14 spins with all-to-all anisotropic exchange: bounds from sums of squares

14 spins ½ in a fully symmetric state have ferromagnetic couplings along x and ferromagnetic ones along y, in a field (0, 0, 25). On the 15 states of S = 7, with [S_x, S_y] = iS_z,
H = −2 S_x² − S_y² − 25 S_z.
Bound the lowest eigenvalue E.

Bounds are rounded outwards (lower ones down, upper ones up). Gaps and percentages come from the printed numbers, unless stated otherwise.

A coherent state along the unit vector n has ⟨S_x²⟩ = 45.5 n_x² + 3.5, so ⟨H⟩ = −91 n_x² − 45.5 n_y² − 175 n_z − 10.5. At n = (0.27, 0, √0.9271), E ≤ −185.63. At the unrounded minimum the curvatures of ⟨H⟩/S are 1.962 and 13.00, so harmonic fluctuations would lower its −185.635 by (√13.00 − √1.962)²/4, to −186.850 (uncertified). With m the projection on the unrounded best n, the states m = 6 and 5 lie 7.48 and 17.5 above m = 7, and |⟨7|H|5⟩| ≈ 4.05. Mixing m ≥ 5 gives E ≤ −186.567, m ≥ 3 gives E ≤ −186.980 and m ≥ −1 gives E ≤ −187.219.

Berezin–Lieb. H is an integral over coherent-state projectors, which resolve the identity, of a function found by S_x → 8 n_x and S_x² → 8·8.5 n_x² − 4. So E is at least that function's minimum on the sphere. The function is −136 n_x² − 68 n_y² − 200 n_z + 12. Adding 136 (n² − 1) and completing squares, E ≥ 12 − 136 − 100²/136 ≥ −197.53.

Real squares. Adding 2 times the Casimir S_x² + S_y² + S_z² = 56 gives H + 112 = S_y² + 2 S_z² − 25 S_z. Completing each square, E ≥ −112 − 12.5²/2 ≥ −190.13. Equality would need the sharp values S_y = 0 and S_z = 6.25, against ΔS_x ΔS_y ≥ |⟨S_z⟩|/2 = 3.125.

Complex squares are positive too, and bring in the commutators:
A = 0.029 S_x + 0.17 iS_y, A†A = 0.000841 S_x² + 0.0289 S_y² − 0.00493 S_z,
B = 2.029 S_z − 12.415, B†B = 4.116841 S_z² − 50.38007 S_z + 154.132225.
With 2.029 times the Casimir,
H + 113.624 = 0.029 S_x² + 1.029 S_y² + 2.029 S_z² − 25 S_z = A†A/0.029 + B†B/2.029 + r S_y² − 12.415²/2.029,
where r = 1.029 − 0.17²/0.029 ≈ 0.032 > 0. So E ≥ −113.624 − 12.415²/2.029 ≥ −189.59.

Diagonalization gives E ≤ −187.22104, which is about 1.59 below the best coherent state's −185.635. Gaps are shares of that 1.59. The ground state's unrounded moments give ⟨A†A/0.029⟩ ≈ 0.49, ⟨B†B/2.029⟩ ≈ 1.8 and ⟨r S_y²⟩ ≈ 0.045. The harmonic estimate is too high by 23%. The best sums of squares of polynomials of degree d in the spin give these bounds, beside the (uncertified) moments of their dual solutions. Each row has its own certificate, which isn't printed, so d = 1 can beat the rounded squares above.
d | operators | E ≥ | gap | ⟨S_x²⟩ | ⟨S_y²⟩ | ⟨S_z²⟩ | ⟨S_z⟩ | time
1 | 4 | −189.57179 | 148% | 18.07 | 0.52 | 37.41 | 6.12 | 20 ms
2 | 9 | −187.22286 | 0.11% | 8.67 | 1.39 | 45.94 | 6.74 | 60 ms
3 | 16 | −187.22105 | 0.00063% | 8.65 | 1.39 | 45.96 | 6.74 | 0.2 s
exact | – | −187.22105 | – | 8.65 | 1.39 | 45.96 | 6.74 | –

For other spins, with the linear terms multiplied by S/7, the energy, that scale and each method's gap are below. The row S = 7 uses the figures above, and the others unrounded ones.
S | E ≤ | scale | Berezin–Lieb | real squares | d = 1 | d = 2
7/2 | −49.52 | 0.522 | 1208% | 289% | 216% | ≤0.01%
7 | −187.22 | 1.59 | 648% | 183% | 148% | 0.11%
14 | −726.33 | 3.26 | 570% | 189% | 167% | 0.93%
28 | −2859.27 | 4.55 | 814% | 323% | 305% | 9.5%